Which solvable potential comes closest to a Jaffe halo?

In the continuum in three dimensions, H = −½∇² + V(r) (ħ = 1, unit mass), with V(r) = −10 ln(1 + 1/r). With n radial nodes, bound the levels (n = 0, ℓ = 0), (n = 0, ℓ = 1), (n = 1, ℓ = 1) and (n = 2, ℓ = 0) by pointwise comparison with solvable potentials. Errors, in brackets, are relative to the binding energy.

Bounds are rounded outwards (lower ones down, upper ones up). Errors and the gap come from the printed numbers.

Let U be V plus the centrifugal term. If U − W ≥ c everywhere, min–max puts each level above c plus W's level, and U − W ≤ c puts it below. Each c is proved in interval arithmetic, for rounded parameters. Only some of the forms tried are listed. On each side the last is the best, leaving aside any that barely improves on a simpler one. Errors are measured from the middle of the node count's interval.

For n = 0, ℓ = 0, U = −10 ln(1 + 1/r), and a validated node count gives −8.353 < E < −8.352.
- The Coulomb form, W = ½[s(s − 1)/r² − b/r], has the level ½[−b²/(2n + 2s)²]. With s = 1 and b = 5.38: W = −2.69/r and U − W ≥ −5.821, tightest at r ≈ 0.37. Adding ½[−(5.38/2)²] ≈ −3.618 gives E ≥ −9.44 (13%).
- The Pöschl–Teller form, W = ½[α²s(s − 1)/sinh²(αr) − α²b(b + 1) sech²(αr)], has the level ½[−α²(b − s − 2n)²] if b > s + 2n. With α = 2.4, s = 0.85 and b = 1.58: W = −0.3672/sinh²(2.4r) − 11.740032 sech²(2.4r) and U − W ≥ −7.354, tightest at r ≈ 0.14 and 0.61. Adding ½[−(2.4·0.73)²] ≈ −1.535 gives E ≥ −8.89 (6.4%).
- From below, the search found no gain from moving s away from 1 in the Coulomb form.
- Kratzer, with s = 1.82 and b = 13.7: W = 0.7462/r² − 6.85/r and U − W ≤ 0, tightest at r ≈ 0.35 and ∞. Adding ½[−(13.7/3.64)²] ≈ −7.083 gives E ≤ −7.08 (15%).
- Pöschl–Teller, with α = 1.1, s = 1 and b = 4.45: W = −14.6727625 sech²(1.1r) and U − W ≤ 0.03, tightest at r ≈ 0.53 and ∞. Adding ½[−(1.1·3.45)²] ≈ −7.201 gives E ≤ −7.17 (14%).
- The trigonometric Rosen–Morse form, W = ½[s(s − 1)α²/sin²(αr) − bα cot(αr)], has the level ½[−b²/(2n + 2s)² + α²(n + s)²] inside a wall at π/α. With α = 1.4, s = 1.25 and b = 6.41: W = 0.30625/sin²(1.4r) − 4.487 cot(1.4r) and U − W ≤ −6.301, tightest at r ≈ 0.18 and 0.73. Adding ½[1.75² − (6.41/2.5)²] ≈ −1.756 gives E ≤ −8.05 (3.6%).
The gap is 10%. This is how far the two best curves lie from U:
r | 0.12 | 0.27 | 0.5 | 0.83 | 1.2
probability inside r | 2% | 15% | 50% | 85% | 97%
Pöschl–Teller, below | 0.14 | 0.55 | 0.11 | 0.32 | 1.44
trigonometric Rosen–Morse, above | 0.53 | 0.13 | 0.10 | 0.03 | 0.56

For n = 0, ℓ = 1, U = −10 ln(1 + 1/r) + 1/r², and a validated node count gives −4.6920 < E < −4.6919.
- Coulomb, with s = 2 and b = 9.25: W = 1/r² − 4.625/r and U − W ≥ −2.337, tightest at r ≈ 0.86. Adding ½[−(9.25/4)²] ≈ −2.674 gives E ≥ −5.02 (7.0%).
- Pöschl–Teller, with α = 1, s = 1.58 and b = 3.12: W = 0.4582/sinh²(r) − 6.4272 sech²(r) and U − W ≥ −3.62, tightest at r ≈ 0.50 and 1.3. Adding ½[−(1·1.54)²] ≈ −1.186 gives E ≥ −4.81 (2.5%).
- Pöschl–Teller, with α = 0.63, s = 2 and b = 6.58: W = 0.3969/sinh²(0.63r) − 9.89797158 sech²(0.63r) and U − W ≤ 0.009, tightest at r ≈ 1.0 and ∞. Adding ½[−(0.63·4.58)²] ≈ −4.163 gives E ≤ −4.15 (12%).
- Kratzer, with s = 2.82 and b = 16.9: W = 2.5662/r² − 8.45/r and U − W ≤ 0.01, tightest at r ≈ 0.75 and ∞. Adding ½[−(16.9/5.64)²] ≈ −4.489 gives E ≤ −4.47 (4.7%).
- Trigonometric Rosen–Morse, with α = 0.49, s = 2.37 and b = 11.4: W = 0.389790345/sin²(0.49r) − 2.793 cot(0.49r) and U − W ≤ −2.4394, tightest at r ≈ 0.51 and 1.4. Adding ½[1.1613² − (11.4/4.74)²] ≈ −2.2179 gives E ≤ −4.657 (0.74%).

For n = 1, ℓ = 1, U = −10 ln(1 + 1/r) + 1/r², and a validated node count gives −2.7043 < E < −2.7042.
- Coulomb, with s = 2 and b = 12: W = 1/r² − 6/r and U − W ≥ −1.109, tightest at r ≈ 1.5. Adding ½[−(12/6)²] ≈ −2.000 gives E ≥ −3.11 (15%).
- Pöschl–Teller, with α = 0.69, s = 1.46 and b = 4.77: W = 0.15987438/sinh²(0.69r) − 6.551826345 sech²(0.69r) and U − W ≥ −2.448, tightest at r ≈ 0.50 and 2.4. Adding ½[−(0.69·1.31)²] ≈ −0.409 gives E ≥ −2.86 (5.8%).
- Pöschl–Teller, with α = 0.31, s = 2 and b = 10.5: W = 0.0961/sinh²(0.31r) − 5.8020375 sech²(0.31r) and U − W ≤ 0.046, tightest at r ≈ 2.2 and ∞. Adding ½[−(0.31·6.5)²] ≈ −2.030 gives E ≤ −1.98 (27%).
- Kratzer, with s = 3.05 and b = 18.1: W = 3.12625/r² − 9.05/r and U − W ≤ 0.005, tightest at r ≈ 1.1 and ∞. Adding ½[−(18.1/8.1)²] ≈ −2.497 gives E ≤ −2.49 (7.9%).
- Trigonometric Rosen–Morse, with α = 0.29, s = 2.48 and b = 13: W = 0.15434032/sin²(0.29r) − 1.885 cot(0.29r) and U − W ≤ −1.428, tightest at r ≈ 2.5. Adding ½[1.0092² − (13/6.96)²] ≈ −1.2351 gives E ≤ −2.663 (1.5%).

For n = 2, ℓ = 0, U = −10 ln(1 + 1/r), and a validated node count gives −2.382 < E < −2.381.
- Coulomb, with s = 1 and b = 12: W = −6/r and U − W ≥ −1.109, tightest at r ≈ 1.5. Adding ½[−(12/6)²] ≈ −2.000 gives E ≥ −3.11 (31%).
- Pöschl–Teller, with α = 0.88, s = 0.69 and b = 5.36: W = −0.08282208/sinh²(0.88r) − 13.19949312 sech²(0.88r) and U − W ≥ −2.73, tightest at r ≈ 0.16 and 2.5. Adding ½[−(0.88·0.67)²] ≈ −0.174 gives E ≥ −2.91 (22%).
- Pöschl–Teller, with α = 0.24, s = 1 and b = 12.2: W = −4.637952 sech²(0.24r) and U − W ≤ 0, tightest at r ≈ 3.0 and ∞. Adding ½[−(0.24·7.2)²] ≈ −1.493 gives E ≤ −1.49 (37%).
- Kratzer, with s = 2.57 and b = 17.9: W = 2.01745/r² − 8.95/r and U − W ≤ 0.004, tightest at r ≈ 1.1 and ∞. Adding ½[−(17.9/9.14)²] ≈ −1.918 gives E ≤ −1.91 (20%).
- Trigonometric Rosen–Morse, with α = 0.33, s = 1.59 and b = 10.9: W = 0.051079545/sin²(0.33r) − 1.7985 cot(0.33r) and U − W ≤ −1.768, tightest at r ≈ 0.29 and 3.1. Adding ½[1.1847² − (10.9/7.18)²] ≈ −0.451 gives E ≤ −2.21 (7.2%).

By these comparisons, the step from (n = 1, ℓ = 1) up to (n = 2, ℓ = 0) is between −0.25 and 0.65, which leaves their order open.